A moment hierarchy for spins 1 on a polyhedron of 4 triangles, 4 quadrilaterals, 4 pentagons and 4 hexagons

All 22 sites have spin s = 1. H = Σ J Sᵢ·Sⱼ over 36 bonds:
J = 1 on the path 1–2–…–22, 1–7, 1–8, 2–10, 3–5, 3–11, 4–19, 6–18, 7–17, 9–15, 10–14, 12–20, 13–20, 15–22, 16–22, 18–21
It has 3.1×10¹⁰ states and 8 site symmetries. Enclose its ground-state energy E₀.

Bounds are rounded outwards (lower ones down, upper ones up). Gaps and percentages come from the printed bounds.

Luttinger–Tisza. As a matrix, J + diag(μ) ⪰ 0 for μ = 1.48 on {1,4,5,8,12,13,16,22}, 2.89 on {2,6,9,11,14,17,19,21}, 3.57 on {3,7,15,20} and 3.83 on {10,18}. Then H + ½Σ μSᵢ² is a sum of squares, and E₀ ≥ −½Σ μ s(s+1) = −½(8×1.48×2 + 8×2.89×2 + 4×3.57×2 + 2×3.83×2) ≥ −56.900. With s² instead, unentangled states have ⟨H⟩ ≥ −28.450.

Or split H into solvable pieces and their symmetry images, and add up the minima. S(A) sums the spins on the sites A:
  S₂·S(1,3,10) ≥ −1×(3 + 1) = −4 [8 images]
  0.5 S(1,7,8)² ≥ 0; likewise S(3,4,5)², S(12,13,20)² and S(15,16,22)²
Subtract the squares' s(s+1) terms, 6×2 = 12. So E₀ ≥ −8×4 − 12 = −44. Luttinger–Tisza's optimum would make S₂·S(1,3,10) ≈ −5.8, below its minimum.

Singlets on 1–7, 2–10, 3–11, 4–19, 5–6, 8–9, 12–20, 13–14, 15–22, 16–17, 18–21 give E₀ ≤ −11×2 = −22.

Matrix-product states of spin 0 keeping 10, 30, 100 and 300 multiplets (40 s) certify E₀ ≤ −35.121, −36.059, −36.268 and −36.291. From below, minimize ⟨H⟩ over moments that obey ⟨O†O⟩ ≥ 0 for O in a growing span of operators, and two commutator conditions that any ground state meets. Quadratics are Sᵢ·Sⱼ, Sᵢ×Sⱼ and the symmetric traceless tensors SᵢᵃSⱼᵇ (also with i = j). Gaps are relative to the best trial energy, −36.291:
  the identity and the 22 spins, which is Luttinger–Tisza with the best μ (37 moments, <0.1 s): E₀ ≥ −56.741, gap 56%
  + quadratics on the 36 bonds (407 moments, 0.2 s): E₀ ≥ −38.731, gap 6.7%
  + quadratics on 100 pairs within distance 2 (1796 moments, 5 s): E₀ ≥ −38.147, gap 5.1%
  + ⟨[H, Sᵢ·Sⱼ×Sₖ]⟩ = 0 on connected sites (1796 moments, 5 s): E₀ ≥ −38.132, gap 5.1%
  + ⟨[O†, [H, O]]⟩ ≥ 0 on bonds (1796 moments, 5 s): E₀ ≥ −38.102, gap 5.0%
So −1.7320 ≤ E₀/22 ≤ −1.6495. Entanglement gains at least −28.45 + 36.291 = 7.841, and the enclosure's width, 1.811, is 23% of that.

The quadratics gain 18.594 in reaching −38.147. That bound falls to −39.664 (8% of the gain lost) without Sᵢ·Sⱼ, falls to −47.209 (49% of the gain lost) without Sᵢ×Sⱼ and falls to −38.158 (under 1% of the gain lost) without the tensors.

Uncertified mean ⟨Sᵢ·Sⱼ⟩ in the last relaxation (trial state in brackets), for 72 of the 231 pairs:
  distance 1: −1.353 (−1.494) on 8 pairs like 1–2, −0.827 (−1.160) on 8 pairs like 1–7, −0.533 (0.638) on 4 pairs like 1–8, −1.212 (−1.107) on 8 pairs like 2–3, −1.103 (−1.095) on 8 pairs like 2–10
  distance 2: 0.787 (0.857) on 8 pairs like 1–3, 0.572 (0.790) on 8 pairs like 1–6
  distance 3: −0.342 (−0.723) on 8 pairs like 1–4
  distance 4: 0.859 (0.685) on 4 pairs like 1–12
  distance 5: −0.426 (−0.653) on 8 pairs like 1–20
The pieces' gap of 21% arises as the trial state's unrounded correlations give S₂·S(1,3,10) ≈ −3.70 against −4 and 0.5 S(1,7,8)² ≈ 1.3 against 0.

With ⟨H⟩ at most the trial energy, quadratics and commutators certify that in any ground state ⟨Sᵢ·Sⱼ⟩, averaged over the 4 pairs like 1–8, is in [−1.544, 0.877], which leaves its sign open. Likewise S(S+1) ≤ 18.7, so the total spin is at most 3.